CO¹³⁺ at a bond length of 0.6: from a local energy fitted at a few configurations to a proof

An electron moves around two fixed nuclei on the z axis: A, of charge 8, at z = −0.3, and B, of charge 6, at z = 0.3. Its distances are a from A and b from B. E is the ground-state energy. In atomic units, without the constant Coulomb energy between A and B,
  H = −∇²/2 + V, with V = −8/a − 6/b.
A large variational calculation gives E ≈ −42.2810 (computed), and the continuum starts at 0. The task is to prove a lower bound without a basis set.

The configurations are |a − b| ≤ 0.6 ≤ a + b. Let c = (a² + b² − 0.36)/(2ab), the cosine of the angle between the directions to A and B. The lowest state is unique and has no nodes, so it is a function of a and b. With Δ = ∇²,
  |∇a|² = 1, |∇b|² = 1, ∇a·∇b = c, Δa = 2/a, Δb = 2/b.

The local energy of φ = exp(−S) is
  W = Hφ/φ = V + ΔS/2 − |∇S|²/2.
For any state ψ of this form, integration by parts gives ⟨ψ|H − W|ψ⟩ = ∫|∇ψ − ψ∇φ/φ|²/2 ≥ 0, so E ≥ inf W (Barta's inequality). Here S must be finite inside the region. It may have cusps, but no kink across a surface, which would add a delta function to W. It is easy to choose the coefficients that maximize the lowest W on a sample of configurations, but that proves nothing, since the optimum tends to push W down wherever it is not sampled. So minimize W numerically to find a counterexample, a simple configuration where W is lower, add it to the sample, and optimize again. The coefficients are rounded one at a time, optimizing the rest again. Rounding can lower W a little. The final bound is a round number just below inf W, and its gap to E comes from the printed numbers. Where W can diverge, the constraint is that its leading coefficient is not negative. Limits are for ε → 0⁺.

Take S = αa + βb + γ(a − b)² + δ(a − b)³, for which
  W = (α − 8)/a + 2γ(a − b)/a + 3δ(a − b)²/a + (β − 6)/b − 2γ(a − b)/b − 3δ(a − b)²/b + 2γ + 6δ(a − b) − 2γc − 6δc(a − b) − (α + 2γ(a − b) + 3δ(a − b)²)²/2 − (β − 2γ(a − b) − 3δ(a − b)²)²/2 − c(α + 2γ(a − b) + 3δ(a − b)²)(β − 2γ(a − b) − 3δ(a − b)²).
The last two terms of S were picked by scanning about 30 simple ones, with constants sized from the variational wave function. That scan already optimized S over all configurations, and proved E ≥ −43.15 with
  S = 6.4a + 2b − 2.45(a − b)² − 1.2(a − b)³.
Here the coefficients are found again from a sample, and the known optimum's gap to E sets how finely to round, and when to stop.

Begin with a sample of typical configurations, drawn at random from the variational wave function and moved to the nearest points of a coarse grid:
  a = 0.2, b = 0.5 (on the side of A): W ≈ −52 + 5α + 2β + 0.9γ − 1.62δ − (0.70711α − 0.24749β − 0.57276γ + 0.25774δ)² − (0.66238β + 0.39743γ − 0.17884δ)²
  a = 0.2, b = 0.6 (on the side of A): W = −α²/2 − αβ/6 + 2αγ/3 − 2αδ/5 − β²/2 − 2βγ/3 + 2βδ/5 − 8γ²/15 + 16γδ/25 − 24δ²/125 + 5α + 5β/3 − γ − 2δ/5 − 50
  a = 0.11, b = 0.69 (on the side of A): W ≈ −81.423 + 9.0909α + 1.4493β − 8.5534γ + 7.1709δ − (0.70711α + 0.59717β − 0.12752γ + 0.11094δ)² − (0.37866β + 0.43924γ − 0.38214δ)²
  a = 0.3, b = 0.7 (on the side of A): W ≈ −35.24 + 3.333α + 1.429β − 0.5714γ − 0.2286δ − (0.7071α + 0.3704β − 0.2694γ + 0.1616δ)² − (0.6023β + 0.4819γ − 0.2891δ)²
  a = 0.125, b = 0.675 (on the side of A): W ≈ −72.89 + 8α + 1.481β − 6.489γ + 4.791δ − (0.7071α + 0.4662β − 0.265γ + 0.2187δ)² − (0.5317β + 0.5849γ − 0.4825δ)²

Round 1. The best coefficients for the sample are about δ = 19, γ = 24.5, β = −11.9 and α = 17.93, and the lowest W in it is then −39.36. That is above the computed E, so W must be lower somewhere else.
A counterexample is a = 0.6 + ε, b = ε (at B), where
  εW → β − 1.2γ − 1.08δ − 6.
With these coefficients that is −68, so W → −∞. Add it to the sample.

Round 2. The best coefficients for the sample are about δ = −0.88, γ = −2.5, β = 2.05 and α = 5.28, and the lowest W in it is then −42.23. That is above the computed E, so W must be lower somewhere else.
A counterexample is a = ε, b = 0.6 + ε (at A), where
  εW → α − 1.2γ + 1.08δ − 8.
With these coefficients that is −0.67, so W → −∞. Add it to the sample.

Round 3. The best coefficients for the sample are about δ = −1.2, γ = −2.35, β = 1.89 and α = 6.48, and the lowest W in it is then −42.85.
A counterexample is a = 0.595, b = 0.005 (between A and B, on the side of B), where
  W ≈ −1213.445 + 1.680672α + 200β − 230.0168γ − 200.0249δ − (0.7071068α − 0.7071068β + 1.668772γ + 1.476863δ)².
With these coefficients that is −49.98. Add it to the sample.

Round 4. The best coefficients for the sample are about δ = −1.22, γ = −2.37, β = 1.89 and α = 6.48, and the lowest W in it is then −42.86.
A counterexample is a = 0.57, b = 0.03 (between A and B, on the side of B), where
  W ≈ −214.035 + 1.75439α + 33.3333β − 30.1053γ − 21.1453δ − (0.707107α − 0.707107β + 1.52735γ + 1.23715δ)².
With these coefficients that is −46.07. Add it to the sample.

Round 5. The best coefficients for the sample are about δ = −1.27, γ = −2.44, β = 1.93 and α = 6.45, and the lowest W in it is then −42.88.
A counterexample is a = 0.02, b = 0.62 (on the axis, on the side of A), where
  W = −α²/2 − αβ − β²/2 + 50α + 50β/31 − 1800γ/31 + 1620δ/31 − 12700/31.
With these coefficients that is −43.87. Add it to the sample.

Round 6. The best coefficients for the sample are about δ = −1.2, γ = −2.45, β = 1.96 and α = 6.38, and the lowest W in it is then −42.95.
A counterexample is a = 0.6, b = 0.07 (on the side of B), where
  W ≈ −99.05 + 1.667α + 14.29β − 11.49γ − 7.64δ − (0.7071α + 0.04125β + 0.7058γ + 0.5611δ)² − (0.7059β − 0.7483γ − 0.5949δ)².
With these coefficients that is −43.33. Add it to the sample.

Round 7. The best coefficients for the sample are about δ = −1.1, γ = −2.5, β = 2.04 and α = 6.193, and the lowest W in it is then −42.96.
A counterexample is a = 0.05, b = 0.55 (between A and B, on the side of A), where
  W ≈ −170.91 + 20α + 1.8182β − 14.182γ + 7.6364δ − (0.70711α − 0.70711β − 1.4142γ + 1.0607δ)².
With these coefficients that is −44.43. Add it to the sample.

Round 8. The best coefficients for the sample are about δ = −1.2, γ = −2.5, β = 2 and α = 6.312, and the lowest W in it is then −42.96.
A counterexample is a = 0.1, b = 0.5 (between A and B, on the side of A), where
  W ≈ −92 + 10α + 2β − 2.4γ − 0.96δ − (0.70711α − 0.70711β − 1.1314γ + 0.67882δ)².
With these coefficients that is −43.36. Add it to the sample.

Round 9. The best coefficients for the sample are about δ = −1.3, γ = −2.47, β = 1.94 and α = 6.47, and the lowest W in it is then −42.96.
A counterexample is a = 0.05, b = 0.65 (on the axis, on the side of A), where
  W = −α²/2 − αβ − β²/2 + 20α + 20β/13 − 288γ/13 + 1296δ/65 − 2200/13.
With these coefficients that is −43.41. Add it to the sample.

Round 10. The best coefficients for the sample are about δ = −1.23, γ = −2.48, β = 1.97 and α = 6.39, and the lowest W in it is then −43.00.
A counterexample is a = 0.14, b = 0.54 (on the side of A), where
  W ≈ −68.254 + 7.1429α + 1.8519β − 1.5873γ − 0.63492δ − (0.70711α − 0.22822β − 0.74826γ + 0.44896δ)² − (0.66927β + 0.53541γ − 0.32125δ)².
With these coefficients that is −43.26. Add it to the sample.

Round 11. The best coefficients for the sample are about δ = −1.3, γ = −2.48, β = 1.94 and α = 6.482, and the lowest W in it is then −43.05.
A counterexample is a = 0.18, b = 0.54 (on the side of A), where
  W ≈ −55.6 + 5.56α + 1.85β − 0.296γ − 1.12δ − (0.707α − 0.131β − 0.603γ + 0.326δ)² − (0.695β + 0.5γ − 0.27δ)².
With these coefficients that is −43.16. Add it to the sample.

Round 12. The best coefficients for the sample are about δ = −1.2, γ = −2.44, β = 2.01 and α = 6.43, and the lowest W in it is then −43.08.
A counterexample is a = 0.63, b = 0.1 (on the side of B), where
  W ≈ −72.698 + 1.5873α + 10β − 7.6619γ − 5.093δ − (0.70711α + 0.2632β + 0.47054γ + 0.37408δ)² − (0.6563β − 0.69567γ − 0.55306δ)².
With these coefficients that is −43.23. Add it to the sample.

Round 13. The best coefficients for the sample are about δ = −1.2, γ = −2.45, β = 2.03 and α = 6.42, and the lowest W in it is then −43.09.
No configuration is much lower now. With S = 6.42a + 2.03b − 2.45(a − b)² − 1.2(a − b)³, the inequality W ≥ −43.2, with its denominators cleared, was verified rigorously for all configurations by Bernstein subdivision. That proves E ≥ −43.2, which leaves a gap of 0.92 to the computed E. This bound is worse than the −43.15 that the scan had already proved. Without rounding, the lowest W in the sample could reach −43.07 (computed). So no coefficients can give more than about that, and the rest of the gap needs more terms.